A particle in a convex heptagon

The vertices are A(1, 0), B(4, 1), C(8, 3), D(6, 4), E(3, 4), F(0, 2) and G(0, 1). Bound the lowest eigenvalue λ of the continuum −∇² with hard walls.

Bounds are rounded outwards (lower ones down, upper ones up), and mean energies are rounded up. Gaps and errors come from the printed bounds.

Each side has a linear function d that vanishes on it, and a point's distance from it is d/|∇d|.

side | function | length | value at (7/2, 5/2) | length/distance
AB | d₁ = 3y + 1 − x | √10 | 5 | 2
BC | d₂ = 2y + 2 − x | 2√5 | 7/2 | 20/7
CD | d₃ = 14 − x − 2y | √5 | 11/2 | 10/11
DE | d₄ = 4 − y | 3 | 3/2 | 2
EF | d₅ = 2x + 6 − 3y | √13 | 11/2 | 26/11
FG | d₆ = x | 1 | 7/2 | 2/7
GA | d₇ = x + y − 1 | √2 | 5 | 2/5

The area is S = 18, the perimeter P = 18.890, and the last column adds up to Q = 10.816. As 2d₂ + d₄ + d₅ = 14, the inradius is R ≤ 14/(2√5 + 1 + √13) ≤ 1.543. With j = 2.4048255… the first zero of J₀, the classical inequalities for convex regions give:

name | inequality | bound
Hersch | λ ≥ (π/2R)² | 1.036
Makai | λ ≥ (πP/4S)² | 0.6793
Faber–Krahn | λ ≥ πj²/S | 1.009
Pólya–Szegő | λ ≤ j²Q/2S | 1.738
Pólya | λ ≤ (πP/2S)² | 2.718

Next, |∇ψ|² = (1/2)(∂xψ − ∂yψ)² + (1/2)(∂xψ + ∂yψ)². The longest chords in these directions are (7/3)×(1, −1) (between E and (16/3, 5/3)) and 4×(1, 1) (between A and (5, 4)). On a chord t×v, the squared derivative along v costs at least π²/t², so λ ≥ π²(9/98 + 1/32) ≥ 1.214.

Barta's bound is the infimum of −∇²φ/φ for a positive φ. With φ = d₁^0.1 d₂^0.9 d₃^0.7 d₄^0.3 d₅^0.7 d₇^0.9 that ratio is

0.9/d₁² + 0.45/d₂² + 1.05/d₃² + 0.21/d₄² + 2.73/d₅² + 0.18/d₇² − 1.26/(d₁d₂) + 0.7/(d₁d₃) + 0.18/(d₁d₄) + 1.54/(d₁d₅) − 0.36/(d₁d₇) + 3.78/(d₂d₃) + 1.08/(d₂d₄) + 10.08/(d₂d₅) − 1.62/(d₂d₇) − 0.84/(d₃d₄) − 3.92/(d₃d₅) + 3.78/(d₃d₇) − 1.26/(d₄d₅) + 0.54/(d₄d₇) + 1.26/(d₅d₇).

Exact Bernstein coefficients on 30 triangles show it to be at least 1.01. At (3.2, 2.4), where d = (5, 3.6, 6, 1.6, 5.2, 3.2, 4.6), it is 1.012. This bound is below Hersch's.

Crouzeix–Raviart elements prove λ₂ ≥ 2.37, so Temple's bound is mean − variance/(2.37 − mean). The trial states are d₁d₂d₃d₄d₅d₆d₇ times a polynomial. The mean energy and variance below belong to the polynomial that is best for Temple, and Rayleigh's upper bound has its own.

degree | terms | mean | variance | Temple | Rayleigh | gap/Rayleigh | time
0 | 1 | 1.754 | 3.54 | no bound | 1.754 | – | 10 ms
1 | 3 | 1.658 | 2.42 | no bound | 1.639 | – | 10 ms
2 | 6 | 1.616 | 1.99 | no bound | 1.540 | – | 10 ms
4 | 15 | 1.602 | 1.59 | no bound | 1.514 | – | 20 ms
6 | 28 | 1.612 | 1.25 | no bound | 1.504 | – | 40 ms
8 | 45 | 1.647 | 0.987 | 0.281 | 1.5003 | 81% | 80 ms

Lehmann–Goerisch with 1086 quintic finite-element functions gives 1.496258 ≤ λ ≤ 1.496260. Measured from the latter, Temple's error at degree 8 is about 300 times Rayleigh's. At B, with 171.9°, ψ grows as r^1.05, but these polynomials as r².